Free energy of a mixed-spin Heisenberg cluster of seven sites

Quantum spins a, b, c, d, e, g of size 1/2 and f of size 3/2 have H = ΣJ S·S′ = −(a·b + a·c + a·e + c·d + d·g) + b·f + c·f + e·f + f·g. With ħ and Boltzmann's constant 1, bound F = −T ln Z at T = 1.

Bounds are rounded outwards (lower ones down, upper ones up), and the gaps between them come from the printed numbers.

There are 2⁶ × 4 = 256 states. With X = S(S + 1) = 3/4 and 15/4, the means mₙ of Hⁿ over them are m₁ = 0, m₂ = ΣJ²XX′/3 = (5×(3/4)² + 4×(3/4)×(15/4))/3 = 75/16 and, with no triangles, m₃ = −ΣJ³XX′/6 = −(−5×(3/4)² + 4×(3/4)×(15/4))/6 = −45/32. Exact integer traces give the next ones as 15285/256, −12045/256, 4603743/4096, −12248775/8192.

Adding angular momenta, −a·(b + c + e) ≥ −3/4, f·(b + c + e + g) ≥ −9/2 and −d·(c + g) ≥ −1/2, so H ≥ −23/4. Likewise −a·(b + c + e) ≤ 5/4, f·(b + c + e + g) ≤ 3 and −d·(c + g) ≤ 1, so H ≤ 21/4.

Z/256 is the mean over the spectrum of φ(x) = exp(−x), whose derivatives alternate in sign. A Gauss, Radau or Lobatto rule replaces the spectrum by a few weighted nodes with the same first K moments. It fixes none, one or both of those two ends as nodes, and the others are the roots of an orthogonal polynomial. By Hermite's remainder it overestimates Z if it has a node at −23/4, and otherwise underestimates it.
K = 2: Radau gives (75/604) φ(−23/4) + (529/604) φ(75/92) ≈ 39.01 + 0.39, so F ≥ −9.219.
   Radau gives (147/172) φ(−25/28) + (25/172) φ(21/4) ≈ 2.087 + 0.001, so F ≤ −6.281.
K = 3: Lobatto gives 0.07152 φ(−23/4) + 0.8442 φ(−5/136) + 0.08424 φ(21/4) ≈ 22.47 + 0.88 + 0.0004, so F ≥ −8.696.
   Gauss, from the roots of 80x² + 24x − 375, gives 0.4654 φ((−3 − 2√471)/20) + 0.5346 φ((−3 + 2√471)/20) ≈ 4.737 + 0.071, so F ≤ −7.115.
K = 4: Radau, from the roots of 8528x² − 12088x − 28035, gives 0.036917 φ(−23/4) + 0.6023 φ(−1.238) + 0.3608 φ(2.655) ≈ 11.599 + 2.077 + 0.025, so F ≥ −8.163.
   Radau, from the roots of 2608x² + 5240x − 8245, gives 0.29907 φ(−3.0468) + 0.6573 φ(1.038) + 0.04367 φ(21/4) ≈ 6.295 + 0.233 + 0.0002, so F ≤ −7.421.
K = 5: Lobatto, from the roots of 27344x² + 7368x − 88195, gives 0.025129 φ(−23/4) + 0.43988 φ(−1.9357) + 0.5058 φ(1.666) + 0.02917 φ(21/4) ≈ 7.895 + 3.048 + 0.096 + 0.0002, so F ≥ −7.947.
   Gauss, from the roots of 12736x³ + 7696x² − 159916x − 18165, gives 0.16406 φ(−3.8054) + 0.6262 φ(−0.1131) + 0.2097 φ(3.314) ≈ 7.373 + 0.701 + 0.008, so F ≤ −7.634.
K = 6: Radau, from the roots of x³ − 1.89617x² − 9.01197x + 6.79370, gives 0.018028 φ(−23/4) + 0.295628 φ(−2.59196) + 0.55884 φ(0.6901) + 0.12750 φ(3.798) ≈ 5.664 + 3.948 + 0.280 + 0.003, so F ≥ −7.838.
   Radau, from the roots of x³ + 3.0288x² − 7.6849x − 9.0911, gives 0.099205 φ(−4.3205) + 0.5183 φ(−0.9420) + 0.3618 φ(2.234) + 0.02070 φ(21/4) ≈ 7.463 + 1.329 + 0.039 + 0.0001, so F ≤ −7.723.

Twenty traces took 0.02 s. Gaps are relative to −T ln 256 − F, which is 2.24 at the last row's midpoint, and some odd K are skipped.
K | F ≥ | F ≤ | gap
6 | −7.838 | −7.723 | 5.1%
7 | −7.800 | −7.762 | 1.7%
8 | −7.786 | −7.774 | 0.54%
9 | −7.7820 | −7.7790 | 0.13%
10 | −7.78059 | −7.77992 | 0.030%
12 | −7.780242 | −7.780215 | 0.0012%
14 | −7.78022740 | −7.78022672 | 3.0×10⁻⁵%
For the lower bound at K = 6, the bond-by-bond floor −25/4 gives −7.875, and the floor −5.47 from a certified diagonalization gives −7.818.

The susceptibility has χT = tr M²e^(−H/T)/Z, with M = ΣSᶻ. The same rules bound that trace, on the spectrum weighted by M², and it is divided by the opposite bound on Z. The mean of M² over all states is ΣX/3 = 11/4, that of M²H is (2/9)ΣJXX′ = 15/8, and higher powers of H give 765/64, 921/64, 140239/1024, 333285/2048. With K = 12:
T | F ≥ | F ≤ | χT ≥ | χT ≤
4 | −22.777 | −22.776 | 2.273 | 2.274
2 | −12.280 | −12.279 | 1.861 | 1.862
1 | −7.781 | −7.780 | 1.412 | 1.413
1/2 | −6.283 | −6.278 | 1.21 | 1.25
1/4 | −5.88 | −5.80 | 0.93 | 1.71